Handy–Bessis bounds for the potential 5/r⁶ + 0.1r⁴ + r⁶ (two dimensions, ℓ = 3)

A particle in two dimensions has H = p² + V(r), with V = 5/r⁶ + 0.1r⁴ + r⁶ and ħ = 2m = 1. Its angular momentum is ℓ = 3. Bound the lowest level of this sector, E₀.

Bounds, including derived ones, are rounded outwards (lower ones down, upper ones up). Widths come from the printed numbers.

The reduced radial function u obeys −u″ + Uu = Eu, with U = 5r⁻⁶ + 8.75r⁻² + 0.1r⁴ + r⁶, and vanishes at the origin faster than any power. The lowest state has no node, so μₜ = ∫rᵗu dr are the moments of a positive measure. For a test function h, (H − E)h = R with
  R = −h″ + (r⁶ + 0.1r⁴ + 8.75r⁻² + 5r⁻⁶ − E)h.
At E = E₀, ∫Ru dr = 0. Taking h = rᵗ for any integer t gives
  μₜ₊₆ + 0.1μₜ₊₄ − Eμₜ − 0.25(2t + 5)(2t − 7)μₜ₋₂ + 5μₜ₋₆ = 0
With μ₀ = 1, in terms of E, μ₁, μ₋₁, μ₂, μ₋₂, μ₃, μ₋₃, μ₄, μ₋₄, μ₅, μ₋₅ and μ₆,
  μ₋₆ = 0.2E − 1.75μ₋₂ − 0.02μ₄ − 0.2μ₆
  μ₋₇ = 0.2Eμ₋₁ − 0.02μ₃ − 1.35μ₋₃ − 0.2μ₅
  μ₇ = Eμ₁ − 8.75μ₋₁ − 0.1μ₅ − 5μ₋₅
  μ₋₈ = −0.02μ₂ + 0.2Eμ₋₂ − 0.2μ₄ − 0.55μ₋₄

Their Hankel matrix must be positive, also when weighted by r. Where that fails, some h has R > 0, which the integral above forbids at E₀. At E = 17,
  h = 5r² − 30.2r + 67.926 − 71.8r⁻¹ + 38.5r⁻² − 10r⁻³ + r⁻⁴
  h″ = 10 − 143.6r⁻³ + 231r⁻⁴ − 120r⁻⁵ + 20r⁻⁶
  R = 5r⁸ − 30.2r⁷ + 68.426r⁶ − 74.82r⁵ + 45.2926r⁴ − 17.18r³ − 80.15r² + 512.4r − 1120.892 + 956.35r⁻¹ − 60.1475r⁻² − 314.65r⁻³ + 113.875r⁻⁴ − 118.5r⁻⁵ + 328.38r⁻⁶ − 359r⁻⁷ + 192.5r⁻⁸ − 50r⁻⁹ + 5r⁻¹⁰
R is positive for r > 0, with minimum 0.019 at r ≈ 1.31. As h > 0 too, the local energy E + R/h exceeds E, and E₀ > 17 (Barta).
At E = 24,
  h = 1.5r³ − 14.2r² + 55.1r − 113.678 + 136.49r⁻¹ − 98.66r⁻² + 42.4r⁻³ − 10r⁻⁴ + r⁻⁵
  h″ = 9r − 28.4 + 272.98r⁻³ − 591.96r⁻⁴ + 508.8r⁻⁵ − 200r⁻⁶ + 30r⁻⁷
  R = 1.5r⁹ − 14.2r⁸ + 55.25r⁷ − 115.098r⁶ + 142r⁵ − 110.0278r⁴ + 20.049r³ + 320.934r² − 1313.035r + 2631.422 − 2793.535r⁻¹ + 1373.1575r⁻² − 88.7925r⁻³ − 102.315r⁻⁴ + 113.7r⁻⁵ − 455.89r⁻⁶ + 661.2r⁻⁷ − 493.3r⁻⁸ + 212r⁻⁹ − 50r⁻¹⁰ + 5r⁻¹¹
R is positive for r > 0, with minimum 0.015 at r ≈ 1.03. Here h changes sign at r ≈ 0.723 and 1.90. Kept only where h < 0, so that hR < 0, the test function is a trial state of energy below E, so E₀ < 24.
The table has the best bounds found as more moments are used, each with an exactly checked h. Diagonalization guides the search for E. The interval's width is relative to the first excitation energy in this sector, E₁ − E₀ ≈ 20.6.

moments | matrix size | E₀ | width | seconds
r⁻⁷ to r⁵ | 7 | ≥ 9 | — | 0.04
r⁻⁸ to r⁶ | 8 | ≥ 12 | — | 0.05
r⁻⁹ to r⁷ | 9 | ≥ 13 | — | 0.06
r⁻¹¹ to r⁹ | 11 | [18.6, 22.8] | 0.20 | 0.09
r⁻¹³ to r¹¹ | 13 | [20.20, 20.80] | 0.029 | 0.1
r⁻¹⁵ to r¹³ | 15 | [20.28, 20.364] | 0.0041 | 0.2
r⁻¹⁷ to r¹⁵ | 17 | [20.3473, 20.357] | 4.7×10⁻⁴ | 0.3
r⁻²¹ to r¹⁹ | 21 | [20.34954, 20.34969] | 7.3×10⁻⁶ | 0.5

With moments from r⁻¹³ to r¹¹: without the matrix weighted by r, only E₀ ≥ 14 is found.

E₀ is concave in the coefficient of r⁶ in V, with slope ⟨r⁶⟩. The same method gives E₀ ≥ 19.71467 at 0.9 and E₀ ≥ 20.94565 at 1.1. The chords to E₀ ≤ 20.34969 at 1 put ⟨r⁶⟩ in [5.95, 6.36], and diagonalization gives 6.14.

Let E* be the lowest level for ℓ = 4. With test functions h,
  R = −h″ + (r⁶ + 0.1r⁴ + 15.75r⁻² + 5r⁻⁶ − E)h
  μₜ₊₆ + 0.1μₜ₊₄ − Eμₜ − 0.25(2t + 7)(2t − 9)μₜ₋₂ + 5μₜ₋₆ = 0
  μ₋₆ = 0.2E − 3.15μ₋₂ − 0.02μ₄ − 0.2μ₆
  μ₋₇ = 0.2Eμ₋₁ − 0.02μ₃ − 2.75μ₋₃ − 0.2μ₅
  μ₇ = Eμ₁ − 15.75μ₋₁ − 0.1μ₅ − 5μ₋₅
At E = 22,
  h = 2.3r² − 14.5r + 35.022 − 41.31r⁻¹ + 25.6r⁻² − 8r⁻³ + r⁻⁴
  h″ = 4.6 − 82.62r⁻³ + 153.6r⁻⁴ − 96r⁻⁵ + 20r⁻⁶
  R = 2.3r⁸ − 14.5r⁷ + 35.252r⁶ − 42.76r⁵ + 29.1022r⁴ − 12.131r³ − 47.04r² + 318.2r − 738.759 + 680.445r⁻¹ − 11.6035r⁻² − 392.0125r⁻³ + 239.1r⁻⁴ − 102.5r⁻⁵ + 170.86r⁻⁶ − 206.55r⁻⁷ + 128r⁻⁸ − 40r⁻⁹ + 5r⁻¹⁰
R is positive for r > 0, with minimum 0.012 at r ≈ 1.35. Also h > 0, so E* > 22.
Moments from r⁻²¹ to r¹⁹ put E* in [25.02930, 25.02952], and E* − E₀ in [4.67961, 4.67998].